Weighted clusters for a compass–Γ-type model on a six-coordinated trigonal net, K = (−1, −1), Γ = 0.2

Spins 1/2 with Pauli matrices σ = (X, Y, Z) sit on an infinite six-coordinated trigonal net. Its 3D cell has three sites (A1 to A3), and A2(1,0,0) is A2 shifted by (1,0,0) cells. Each cell's nine bonds form two symmetry classes:
class 1, K₁ = −1: x-bonds A1–A2, A1–A2(1,0,0), A1–A3, A1–A3(1,1,0), A2–A3, A2–A3(0,1,0) (making sheets)
class 2, K₂ = −1: y-bonds A1–A2(1,1,−1), A1–A3(0,1,1), A2–A3(−1,0,−1) (making chains)
H = Σ K σᵞᵢσᵞⱼ + Γ Σ (σᵅᵢσᵝⱼ + σᵝᵢσᵅⱼ) counts each bond once, with Γ = 0.2. Here γ is the bond's own axis, and α and β are the other two. Bound the ground-state energy per site, e.

Bounds are rounded outwards (lower ones down, upper ones up). Unless stated otherwise, gaps and percentages come from the printed numbers.

Let k₁, k₂ be the means of ⟨σᵞσᵞ⟩ over each class and g₁, g₂ those of ⟨σᵅσᵝ + σᵝσᵅ⟩ over each class. Then e = −2k₁ − k₂ + 0.4 g₁ + 0.2 g₂. One bond is diagonal in Bell states, with levels 1, 1, −1.4, −0.6. Term by term, e ≥ −3 × 1.4 = −4.2000.

Any state bounds e from above. These repeat a unit along the given cell vectors, perhaps with commuting or disjoint gates on top, so that interval arithmetic can evaluate them on the infinite lattice.
optimized unit | repeated by | e ≤
three unentangled spins | (1,0,0) (0,1,0) (0,0,1) | −2.0214
three spins with 9 commuting gates exp(−iθSᶻSᶻ), one a bond, in local axes | (1,0,0) (0,1,0) (0,0,1) | −2.0891
one 15-site cluster | (1,2,1) (1,0,0) (0,1,−2) | −2.0595
one 15-site cluster joined by three 4-site and one 3-site gate | (1,2,1) (1,0,0) (0,1,−2) | −2.0906

For Anderson's cluster bound, spread one cell's total couplings, −6 for k₁, −3 for k₂, 1.2 for g₁ and 0.6 for g₂, over the matching terms in a cluster, to make an operator W. Averaged over its symmetry copies, ⟨W⟩ = 3e in the ground state, so e ≥ λ/3 for its lowest eigenvalue λ. The weights can be tuned, and other terms added with weights that cancel over equivalent places, since neither changes that average. These are five of 38 clusters tried with tuned weights, each the best trade-off of bound and simplicity in its size range, except II, picked as a weaker contrast:
I, a class-1 bond with three of its nine neighbours: A1, A2, A3, A3(0,1,0), A1(−1,−1,1)
II, a class-1 triangle with three of its twelve neighbours: A1, A2, A3, A2(1,0,1), A3(0,1,1), A1(−1,−1,1)
III, A1 with its six neighbours: A1, A2, A3(1,1,0), A3, A2(1,0,0), A3(0,1,1), A2(1,1,−1)
IV, a class-2 bond with six of its ten neighbours: A1, A2(1,1,−1), A3(1,1,0), A3(1,1,−1), A2(1,0,0), A1(1,1,−1), A3, A3(1,2,−1)
V, a class-2 bond with eight of its ten neighbours: A1, A2(1,1,−1), A3(1,1,0), A3(1,1,−1), A2(1,0,0), A1(1,1,−1), A3, A3(1,2,−1), A3(0,1,1), A3(0,1,−2)

The table has certified lower bounds on e, with the number of free weights in brackets. The gap is from a row's best bound to the best trial state's energy, relative to that energy's magnitude, 2.0906.
cluster | sites | bonds by class | equal weights | tuned weights | added pair terms | added four-site terms | gap | seconds
I | 5 | 4+1 | −2.6997 | −2.5069 (6) | −2.3486 (36) | none free | 12% | 0.3
II | 6 | 3+3 | −2.5294 | none free | −2.4378 (3) | none free | 17% | <0.1
III | 7 | 6+2 | −2.5416 | −2.3628 (4) | −2.2352 (23) | not run | 6.9% | 0.4
IV | 8 | 8+1 | −2.5587 | −2.3325 (6) | −2.3265 (33) | not run | 11% | 1
V | 10 | 8+3 | −2.4725 | −2.2569 (8) | −2.2178 (64) | not run | 6.1% | 11
On V, tuned weights close 56% of the gap from −2.4725 and added pair terms 10%. The 5 sites of I beat the 6 of II by 0.0892.

Number the sites of V from 1 to 10. Each row's terms share its weight evenly.
for | terms | equal weight | mean in a ground state of that W | tuned weight
k₁ | 1–3, 2–4 | −1.5 | 0.759 | −3.5
k₁ | 1–5, 2–6 | −1.5 | 0.759 | −3.5
k₁ | 1–7, 2–8 | −1.5 | 0.770 | −1.2
k₁ | 3–5, 4–6 | −1.5 | 0.985 | 2.2
k₂ | 1–2 | −1 | 0.319 | −1.8
k₂ | 1–9, 2–10 | −2 | 0.549 | −1.2
g₁ | 1–3, 2–4 | 0.3 | −0.214 | 0.2
g₁ | 1–5, 2–6 | 0.3 | −0.214 | 0.2
g₁ | 1–7, 2–8 | 0.3 | −0.549 | 0.4
g₁ | 3–5, 4–6 | 0.3 | −0.863 | 0.4
g₂ | 1–2 | 0.2 | −0.254 | 0.5
g₂ | 1–9, 2–10 | 0.4 | −1.218 | 0.1
Equal weights let k₁ be 0.759 on 1–3 but 0.985 on the equivalent 3–5. Tuning gives these two terms the weights −1.8 and 1.1, and both means become 0.818 in a mixture of the tuned W's lowest states. With these rounded weights, interval Cholesky factorization proves W ≥ −6.7730, so e ≥ −2.2577. The table's −2.2569 comes from a separate certificate, with the weights tuned to seven decimals.

That optimum still tells apart operators that the lattice makes equivalent. Added terms equalize the sets (a), (b) and (c) in turn, each the best of up to four tried, using five of the 56 further free weights.
set | added terms | mean just before its turn | weight
(a) | X₁Z₂, Z₁X₂ | −0.228 | −0.13
(a) | X₁Z₉, X₂Z₁₀ | −0.350 | −0.35
(a) | Z₁X₉, Z₂X₁₀ | −0.106 | 0.48
(b) | Y₁Y₈, Y₂Y₇ | 0.037 | −0.1
(b) | Y₅Y₉, Y₆Y₁₀ | 0.189 | 0.1
(c) | X₁Y₂, Y₁X₂ | 0.048 | −0.04
(c) | X₁Y₉, X₂Y₁₀ | 0.217 | 0.02
(c) | Y₁X₉, Y₂X₁₀ | 0.033 | 0.02
The twelve earlier weights are now −3.56, −3.62, −1.17, 2.35, −1.88, −1.12, 0.22, 0.17, 0.46, 0.35, 0.33, 0.27. With this rounding, W ≥ −6.7028, so e ≥ −2.2343, a gain of 0.0234. With unrounded weights, the three steps bring 86%, 11% and 3% of the gain. The table's −2.2178 comes from a separate certificate, with all 64 free weights tuned to seven decimals.

The best lower bound is the table's entry for V with added pair terms, whose certificate isn't printed. So −2.2178 ≤ e ≤ −2.0906, which is 0.0692 to 0.1964 below the unentangled state's −2.0214. Diagonalizing 12 sites with periods (2,0,0) (1,2,0) (0,0,1) gives an uncertified −2.1313.
uncertified mean | optimum of cluster V | best trial state | difference × coefficient in e
k₁ | 0.8551 | 0.9489 | −0.1876
k₂ | 0.2512 | 0.0907 | 0.1605
g₁ | −0.4464 | −0.1274 | 0.1276
g₂ | −0.3892 | −0.2565 | 0.0265
The last column adds up to 0.1270, which differs from cluster V's gap of 0.1272 owing to rounding.

Retuning cluster IV, without added terms, at other values of Γ gives these bounds, beside its uncertified means:
Γ | e ≥ | k₁ | k₂ | g₁ | g₂
−0.4 | −2.7803 | 0.60 | 0.55 | 0.69 | 1.18
−0.2 | −2.3325 | 0.78 | 0.43 | 0.50 | 0.73
0 | −2.1548 | 0.91 | 0.33 | 0.0004 | −0.003
0.4 | −2.7803 | 0.60 | 0.55 | −0.69 | −1.18
0.6 | −3.3208 | 0.52 | 0.61 | −0.75 | −1.30
1 | −4.4782 | 0.44 | 0.65 | −0.80 | −1.35
Used as a trial state at another Γ, the original ground state has energy e + (2g₁ + g₂)(Γ − 0.2), which can't be below that row's bound. Since e ≤ −2.0906, Γ = 1 gives 2g₁ + g₂ ≥ (−4.4782 + 2.0906)/0.8 ≥ −2.985 and Γ = 0 gives 2g₁ + g₂ ≤ (−2.1548 + 2.0906)/(−0.2) ≤ 0.321.